Enclosing the natural occupation numbers of fulminic acid

Fulminic acid, HCNO, is linear, in the order H–C–N–O along z. It has C–H = 1.07 Å, C–N = 1.17 Å and N–O = 1.20 Å. Ĥ is the Coulomb Hamiltonian of 16 electrons (6 more are frozen) in 11 orbitals: 4σ² 5σ² 6σ² 7σ² 1π⁴ 2π⁴ of Hartree–Fock (RHF) in cc-pVDZ, and the lowest 3 of the 5 virtual combinations closest to the STO-3G space. Its rounded integrals define a finite-basis problem, not the continuum one. Energies are in mEh, with totals counted from E(RHF) = −167.642 Eh. The Fock levels are 4σ −1514 (51% on O), 5σ −1224 (51% on N), 6σ −812 (52% on C), 7σ −726 (70% on O), 1π −675 (52% on N), 2π −401 (54% on O), 3π 266 (47% on C) and 8σ 402 (40% on C). Percentages are uncertified weights of orbitals on atoms and, below, of vectors in excitations i → a of the RHF determinant (only the largest are listed).

ψ is the lowest of 2377 ¹A₁ states (in C₂v), and n₁ ≥ … ≥ n₁₁ are the eigenvalues of its spin-summed one-electron density matrix. Given sharp floors L under its energy and β under the next level, bound them from the energies E and occupations of trial states φ: configuration interaction truncated by excitation rank. Bounds are rounded outwards. Widths are taken from the printed bounds; other table entries, intermediate steps and diagnostics use unrounded values.

As an exception, sums of occupations come from their rounded bounds. The margin (±) from Weyl's inequality is rounded up.

The second ¹A₁ level (92% 2π → 3π), rounded down, is β = 190. A verified Cholesky factorization of Ĥ − β plus a rank-one term proves that only ψ lies below it (this step needs the whole matrix, and is not timed below). A converged Temple bound gives L ≈ −125.280. By Eckart, the angle between φ and ψ has sin²θ ≤ (E − L)/(β − L). Half of any orbital's occupation is a probability, sin²α, and no measurement separates two states by more than their angle, so α moves by at most θ. By min–max this holds for each n_k.

CISDT lies 6.0445 above L, so θ ≤ arcsin √(6.0445/315.280) ≈ 0.1390. Its n₉ = 0.0687 has α = 0.1864, so ψ's lies between 2 sin²(0.1864 − θ) and 2 sin²(0.1864 + θ), in [0.004, 0.205]. Its n₈ = 1.9453 has α = 1.4047, so ψ's lies between 2 sin²(1.4047 − θ) and 2 sin²(1.4047 + θ), in [1.819, 1.999]. Weyl's inequality with the trace distance gives only n₉ = 0.0687 ± 0.277, which does not even prove it positive. The last column divides by the uncertified true n₉ = 0.0803.
φ | dimension | ms to find φ | E − L | θ ≤ | true θ (uncertified) | n₈ of φ | of ψ | n₉ of φ | of ψ | width/n₉
RHF | 1 | <0.1 | 125 | 0.683 | 0.30 | 2 | [1.205, 2] | 0 | [0, 0.795] | 9.9
CISD | 97 | 1 | 11.4 | 0.192 | 0.079 | 1.9487 | [1.762, 2] | 0.0602 | [0, 0.256] | 3.2
CISDT | 449 | 21 | 6.04 | 0.139 | 0.055 | 1.9453 | [1.819, 1.999] | 0.0687 | [0.004, 0.205] | 2.5
CISDTQ | 1281 | 390 | 0.203 | 0.0254 | 0.0076 | 1.9349 | [1.915, 1.952] | 0.0798 | [0.061, 0.101] | 0.50
CISDTQ5 | 2049 | 2000 | 0.0386 | 0.0111 | 0.0032 | 1.9346 | [1.926, 1.943] | 0.0802 | [0.071, 0.090] | 0.24

With CISDTQ5's θ ≤ 0.0111:
occupation | φ's natural orbital | in φ | α | in ψ
n₁ | 67% 4σ | 1.9998 | 1.5620 | [1.99920, 2]
n₂ | 80% 7σ | 1.9956 | 1.5241 | [1.9933, 1.9975]
n₃ | 50% 5σ | 1.9940 | 1.5161 | [1.9913, 1.9962]
n₄ | 63% 6σ | 1.9874 | 1.4915 | [1.9837, 1.9907]
n₅, n₆ | 84% 1π | 1.9855 | 1.4857 | [1.9815, 1.9891]
n₇, n₈ | 84% 2π | 1.9346 | 1.3890 | [1.926, 1.943]
n₉, n₁₀ | 100% 3π | 0.0802 | 0.2016 | [0.071, 0.090]
n₁₁ | 100% 8σ | 0.0223 | 0.1058 | [0.0178, 0.0272]

The weak occupations, from n₉ on, add up to [0.159, 0.208], while 16 less the others gives [0.151, 0.218]. Between 0.02 and 1.98, a common rule for choosing active orbitals, lie n₇ to n₁₀, and n₁₁ remains undecided. Lowering L by 0.1 would widen n₉ to [0.064, 0.098], by 1 to [0.041, 0.132] and by 10 to [0.001, 0.273].

Varying N–O, with new orbitals, CISDTQ5 gives:
N–O | E − L | β − L | θ ≤ | n₈ of φ | of ψ | n₉ of φ | of ψ
1.00 Å | 0.0308 | 350 | 0.00938 | 1.9401 (2π) | [1.933, 1.947] | 0.0734 (3π) | [0.066, 0.081]
1.20 Å | 0.0386 | 315 | 0.0111 | 1.9346 (2π) | [1.926, 1.943] | 0.0802 (3π) | [0.071, 0.090]
1.40 Å | 0.0360 | 303 | 0.0110 | 1.9345 (1π) | [1.926, 1.942] | 0.0784 (3π) | [0.070, 0.088]
1.60 Å | 0.0685 | 280 | 0.0157 | 1.9345 (1π) | [1.922, 1.946] | 0.0779 (3π) | [0.066, 0.091]
1.90 Å | 0.139 | 154 | 0.0301 | 1.9353 (1π) | [1.912, 1.955] | 0.0729 (8σ) | [0.052, 0.098]